A strict-correlation bound on the ground state of three electrons hopping on 5 sites of a simple cubic lattice

A finite lattice model has three spin-polarized electrons, at most one per site. The sites are A (1,0,0), B (0,0,1), C (1,0,1), D (0,1,1), E (0,1,2). The screened pair energy 100 exp(−r/5)/r is rounded to w = 82, 53, 41, 25 at squared distances r² = 1, 2, 3, 6. With n_i counting the particles on site i, the Hamiltonian is Ĥ = T + W, where W is the total repulsion and T hops with amplitude −t = −8 along the bonds AC, BC, BD, DE. E₀ is its lowest eigenvalue.

Bounds are rounded outwards (lower ones down, upper ones up). Gaps come from the printed numbers.

The pair energies are
   B  C  D  E
A 53 82 41 25
B    82 82 53
C       53 41
D          82

Upper bounds. Without hopping, the best configuration (list of occupied sites) is ABE, with repulsion 53 + 25 + 53 = 131, so E₀ ≤ 131. A trial vector from diagonalizing 10 states gives E₀ ≤ 122.852, with ⟨n⟩ = A 0.97, B 0.81, C 0.12, D 0.12, E 0.97 (rounding makes them total 2.99). Gaps are relative to the 8.148 that hopping gains.

Lower bounds. For any potential u, Ĥ = (T + Σ u_i n_i) + (W − Σ u_i n_i). The first part describes free fermions, and is at least the sum of its lowest filled levels, which are rounded down here. The second is classical, and is at least its minimum over the 10 configurations.
1. Take u = 0. The filled levels sum to −13.857 − 8.000 + 0.000 = −21.857. The classical minimum is 131, at ABE. So E₀ ≥ 109.143 (gap 168%).
2. Take the mean field of the trial occupations, Σ_{j≠i} w_ij ⟨n_j⟩, rounded and shifted: u = (0, 41, 110, 110, 0). The filled levels sum to −0.596 − 0.579 + 39.232 = 38.057. The classical minimum is 176 − 220 = −44, at ACD (tied with BCD and CDE). So E₀ ≥ −5.943 (gap 1581%).
3. Maximize over u, which is Kohn–Sham theory with the strictly correlated functional, and round: u = (0, 11, 28, 28, 0). The filled levels sum to −2.942 − 2.125 + 6.814 = 1.747. The classical minimum is 131 − 11 = 120, at ABE (tied with ACD, ACE, ADE and CDE). So E₀ ≥ 121.747 (gap 14%).

Before u is rounded, mixtures of the free ground states and of the classical minima share one density, A 0.95, B 0.83, C 0.14, D 0.14, E 0.95 (uncertified; rounding makes them total 3.01). The determinant of the filled levels is itself a trial state, with energy at most 123.4. The gap of 1.105 has two sources: the trial vector lies 0.360 above step 3's sum of levels and 0.745 above its classical minimum. Seven of the vector's likeliest configurations are
configuration | repulsion W | Σu | W − Σu above its minimum | probability
ABE | 53 + 25 + 53 = 131 | 11 | 0 | 0.767
ACE | 82 + 25 + 41 = 148 | 28 | 0 | 0.090
ADE | 41 + 25 + 82 = 148 | 28 | 0 | 0.090
ABD | 53 + 41 + 82 = 176 | 39 | 17 | 0.021
BCE | 82 + 53 + 41 = 176 | 39 | 17 | 0.021
ACD | 82 + 41 + 53 = 176 | 56 | 0 | 0.0046
CDE | 53 + 41 + 82 = 176 | 56 | 0 | 0.0046

Changing the hopping, with u optimized anew and each gap relative to that hopping's gain:
t | E₀ ≥, with u = 0 | E₀ ≥, best u | E₀ ≤ | gap
2 | 125.5 | 130.263 | 130.367 | 16%
5 | 117.3 | 126.86 | 127.41 | 15%
8 | 109.1 | 121.747 | 122.852 | 14%
15 | 90.0 | 106.65 | 109.10 | 11%
50 | −5.7 | 17.38 | 22.01 | 4.2%
200 | −415.5 | −387.82 | −383.58 | 0.82%